Traces of powers of H for the XY model on a triangle with a tail

Each site has a spin ½ with Pauli matrices X, Y, Z, and a string is a product of these. From symmetries and four moments of the spectrum, bound the lowest eigenvalue E₀ of
  (a) H = −X₁X₂ − X₁X₃ − X₂X₃ − X₃X₄ + Y₁Y₂ + Y₁Y₃ + Y₂Y₃ + Y₃Y₄
  (b) H = 2X₁X₂ + 2X₁X₃ + 2X₂X₃ + 4X₃X₄ + 4Y₁Y₂ + Y₁Y₃ + Y₂Y₃ + 3Y₃Y₄

Bounds are rounded outwards (lower ones down, upper ones up). Percentages come from the rounded numbers as printed.

(a) Let τ be the trace divided by 16, which picks out the constant term. Then τ(H) = 0 and τ(H²) = 1 + 1 + 1 + 1 + 1 + 1 + 1 + 1 = 8. The commuting pairs give
  2(−X₁X₂)(−X₁X₃) = 2X₂X₃
  2(−X₁X₂)(−X₂X₃) = 2X₁X₃
  2(−X₁X₂)(−X₃X₄) = 2X₁X₂X₃X₄
  2(−X₁X₂)(Y₁Y₂) = 2Z₁Z₂
  2(−X₁X₂)(Y₃Y₄) = −2X₁X₂Y₃Y₄
  2(−X₁X₃)(−X₂X₃) = 2X₁X₂
  2(−X₁X₃)(−X₃X₄) = 2X₁X₄
  2(−X₁X₃)(Y₁Y₃) = 2Z₁Z₃
  2(−X₂X₃)(−X₃X₄) = 2X₂X₄
  2(−X₂X₃)(Y₂Y₃) = 2Z₂Z₃
  2(−X₃X₄)(Y₁Y₂) = −2Y₁Y₂X₃X₄
  2(−X₃X₄)(Y₃Y₄) = 2Z₃Z₄
  2(Y₁Y₂)(Y₁Y₃) = 2Y₂Y₃
  2(Y₁Y₂)(Y₂Y₃) = 2Y₁Y₃
  2(Y₁Y₂)(Y₃Y₄) = 2Y₁Y₂Y₃Y₄
  2(Y₁Y₃)(Y₂Y₃) = 2Y₁Y₂
  2(Y₁Y₃)(Y₃Y₄) = 2Y₁Y₄
  2(Y₂Y₃)(Y₃Y₄) = 2Y₂Y₄
so H² = 8 + 2X₂X₃ + 2X₁X₃ + 2X₁X₂X₃X₄ + 2Z₁Z₂ − 2X₁X₂Y₃Y₄ + 2X₁X₂ + 2X₁X₄ + 2Z₁Z₃ + 2X₂X₄ + 2Z₂Z₃ − 2Y₁Y₂X₃X₄ + 2Z₃Z₄ + 2Y₂Y₃ + 2Y₁Y₃ + 2Y₁Y₂Y₃Y₄ + 2Y₁Y₂ + 2Y₁Y₄ + 2Y₂Y₄. Pairing equal strings, τ(H³) = −2 − 2 − 2 + 2 + 2 + 2 = 0 and τ(H⁴) = 8² + 2² + 2² + 2² + 2² + 2² + 2² + 2² + 2² + 2² + 2² + 2² + 2² + 2² + 2² + 2² + 2² + 2² + 2² = 136.

By Samuelson's inequality, a value taken by a fraction w of a list is within √(variance·(1/w − 1)) of its mean. With w = 1/16, E₀ ≥ −√(8·15) = −2√30 ≥ −10.9545.

The same inequality holds for the spectrum of (H − 1)². For (H − a)², the mean is τ(H²) + a² and the variance is τ(H⁴) − τ(H²)² − 4aτ(H³) + 4a²τ(H²). Here the mean is 8 + 1 = 9 and the variance is 136 − 64 + 32 = 104. So (E₀ − 1)² ≤ 9 + √(104·15) = 9 + 2√390, and E₀ ≥ −5.964.

The best mixed state proportional to (H − b)² has as its energy the lower root of τ(H²)x² − τ(H³)x − τ(H²)². From 8x² − 64 = 0, E₀ ≤ −2√2 ≤ −2.8284. To do better, start from the state with X₁X₂ = X₃X₄ = 1, Y₁Y₂ = Y₃Y₄ = −1. With c = cos θ and s = sin θ, U = exp(iθG/2) has U†PU = cP + i·sPG if P anticommutes with G. Apply U for
  G = Y₁Z₂X₃, c₁ = 21/29, s₁ = −20/29
Only products of the fixed strings have nonzero means in the starting state, so ⟨X₁X₂⟩ = ⟨X₃X₄⟩ = 1, ⟨X₁X₃⟩ = ⟨X₂X₃⟩ = −s₁ = 20/29, ⟨Y₁Y₂⟩ = ⟨Y₃Y₄⟩ = −c₁ = −21/29, ⟨Y₁Y₃⟩ = ⟨Y₂Y₃⟩ = 0. This gives ⟨H⟩ = −1 − 20/29 − 20/29 − 1 − 21/29 − 21/29 = −140/29 ≤ −4.8275.

Hence −5.964 ≤ E₀ ≤ −4.8275, a gap of 24% of the trial energy's depth below the spectrum's mean (at 0). Numerically (uncertified) E₀ ≈ −4.8990, so the lower bound has 94% of the slack.

(b) Here τ(H²) = 4 + 4 + 4 + 16 + 16 + 1 + 1 + 9 = 55. The commuting pairs give
  2(2X₁X₂)(2X₁X₃) = 8X₂X₃
  2(2X₁X₂)(2X₂X₃) = 8X₁X₃
  2(2X₁X₂)(4X₃X₄) = 16X₁X₂X₃X₄
  2(2X₁X₂)(4Y₁Y₂) = −16Z₁Z₂
  2(2X₁X₂)(3Y₃Y₄) = 12X₁X₂Y₃Y₄
  2(2X₁X₃)(2X₂X₃) = 8X₁X₂
  2(2X₁X₃)(4X₃X₄) = 16X₁X₄
  2(2X₁X₃)(Y₁Y₃) = −4Z₁Z₃
  2(2X₂X₃)(4X₃X₄) = 16X₂X₄
  2(2X₂X₃)(Y₂Y₃) = −4Z₂Z₃
  2(4X₃X₄)(4Y₁Y₂) = 32Y₁Y₂X₃X₄
  2(4X₃X₄)(3Y₃Y₄) = −24Z₃Z₄
  2(4Y₁Y₂)(Y₁Y₃) = 8Y₂Y₃
  2(4Y₁Y₂)(Y₂Y₃) = 8Y₁Y₃
  2(4Y₁Y₂)(3Y₃Y₄) = 24Y₁Y₂Y₃Y₄
  2(Y₁Y₃)(Y₂Y₃) = 2Y₁Y₂
  2(Y₁Y₃)(3Y₃Y₄) = 6Y₁Y₄
  2(Y₂Y₃)(3Y₃Y₄) = 6Y₂Y₄
so H² = 55 + 8X₂X₃ + 8X₁X₃ + 16X₁X₂X₃X₄ − 16Z₁Z₂ + 12X₁X₂Y₃Y₄ + 8X₁X₂ + 16X₁X₄ − 4Z₁Z₃ + 16X₂X₄ − 4Z₂Z₃ + 32Y₁Y₂X₃X₄ − 24Z₃Z₄ + 8Y₂Y₃ + 8Y₁Y₃ + 24Y₁Y₂Y₃Y₄ + 2Y₁Y₂ + 6Y₁Y₄ + 6Y₂Y₄. Pairing equal strings, τ(H³) = 2·8 + 2·8 + 2·8 + 4·2 + 8 + 8 = 72 and τ(H⁴) = 55² + 8² + 8² + 16² + 16² + 12² + 8² + 16² + 4² + 16² + 4² + 32² + 24² + 8² + 8² + 24² + 2² + 6² + 6² = 6797.

With w = 1/16, E₀ ≥ −√(55·15) = −5√33 ≥ −28.7229.

The same inequality holds for the spectrum of (H − 3)². Here the mean is 55 + 9 = 64 and the variance is 6797 − 3025 − 864 + 1980 = 4888. So (E₀ − 3)² ≤ 64 + √(4888·15) = 64 + 2√18330, and E₀ ≥ −15.297.

From 55x² − 72x − 3025 = 0, E₀ ≤ −6.7904. To do better, take the state with X₁X₂ = Y₁Y₂ = X₃X₄ = Y₃Y₄ = −1. Only products of the fixed strings have nonzero means, so ⟨X₁X₃⟩ = ⟨X₂X₃⟩ = ⟨Y₁Y₃⟩ = ⟨Y₂Y₃⟩ = 0. This gives ⟨H⟩ = 2·(−1) + 4·(−1) + 4·(−1) + 3·(−1) = −13.

Hence −15.297 ≤ E₀ ≤ −13, a gap of 18% of the trial energy's depth below the spectrum's mean (at 0). Numerically E₀ ≈ −13.0000, so the lower bound has all of the slack.